Relaxation rate of a birth–death process with saturable gain

A count n = 0, 1, 2, … rises by one at rate b(n) = 2n + 3(n + 1)/(n + 5) (division + saturable gain) and falls by one at rate d(n) = 0.25n(n + 6) (recombination with an excess partner). Bound the generator's gap Δ, with no cut-off on n.

Bounds are rounded outwards (lower ones down, upper ones up), and the constant B in Hardy's inequality is rounded up. Percentages come from the printed bounds.

For any observable f, the differences f(n+1) − f(n) decay under a tridiagonal matrix whose row n is −d(n), a(n) = b(n) + d(n+1), −b(n+1). Constants drop out, so its lowest level is Δ. A positive trial vector with successive ratios v(n) gives Chen's Barta-type bound Δ ≥ inf κ(n), κ = a(n) − d(n)/v(n−1) − b(n+1)v(n).
With v = 1, κ = (2n³ + 21n² + 49n − 78)/[4(n + 5)(n + 6)], and runs −0.65, −1/28, 15/28, 13/12, 97/60, 2.14, …. Its least value is at n = 0, and gives no bound.

From π(n+1)/π(n) = b(n)/d(n+1), the equilibrium π runs 0.45, 0.15, 0.12, 0.091, 0.068, 0.048, 0.031, 0.019, 0.011, 0.0059, 0.0030, …, with median 1. Hardy's inequality gives Δ ≥ 1/(4B), where B is the largest product of a tail's probability and the resistance Σ1/(πb) between it and the median. From the unrounded π, the largest on each side are 1/b(0) = 5/3 for n = 0 and 0.279 × 3.79 for n ≥ 3. So Δ ≥ 1/(4 × 1.67) ≥ 0.149.

To force κ ≥ x, take p(n) = b(n+1)v(n) from the pivots p(n) = a(n) − x − b(n)d(n)/p(n−1):
n | b | d | a | p at x = 0.62, rounded down | at 0.63, up
0 | 0.6 | 0 | 2.35 | 1.73 | 1.72
1 | 3 | 1.75 | 7 | 3.345 | 3.318
2 | 37/7 | 4 | 337/28 | 5.094 | 5.034
3 | 7.5 | 6.75 | 17.5 | 6.941 | 6.814
4 | 29/3 | 10 | 281/12 | 8.869 | 8.601
5 | 11.8 | 13.75 | 29.8 | 10.88 | 10.31
6 | 153/11 | 18 | 1613/44 | 13.02 | 11.75
7 | 16 | 22.75 | 44 | 15.42 | 12.4
8 | 235/13 | 28 | 2695/52 | 18.38 | 10.38
9 | 141/7 | 33.75 | 421/7 | 22.53 | −5.98
10 | 22.2 | 40 | 68.95 | – | –
As p(9) ≥ b(10), continue with v = 1. Then κ(10 + j) − 0.62 ≥ (50j³ + 1963j² + 24803j + 97920)/[100(j + 15)(j + 16)] ≥ 0, so Δ ≥ 0.62. The pivot −5.98 shows that a finite block has a level at or below 0.63, so Δ ≤ 0.63.

The same two tests, with x optimized:
pivots kept | tail v | Δ ≥ | Δ ≤ | width over the best upper bound | seconds
3 | 1 | 0.0348 | 1.05 | 163% | 0.1
5 | 1 | 0.445 | 0.763 | 51% | 0.1
8 | 1 | 0.607 | 0.647 | 6.4% | 0.1
10 | 1 | 0.6207 | 0.6289 | 1.3% | 0.1
13 | 1 | 0.62315 | 0.62372 | 0.091% | 0.1
15 | 1 | 0.623264 | 0.623342 | 0.013% | 0.1
18 | 1 | 0.623278 | 0.623282 | <0.001% | 0.1

So 0.623278 ≤ Δ ≤ 0.623282, a width of under 0.001% of the upper bound. Hardy reaches 24% of that bound. The test function n has ⟨b⟩/Var n ≈ 4.44/4.74, about 1.50 times that bound (uncertified).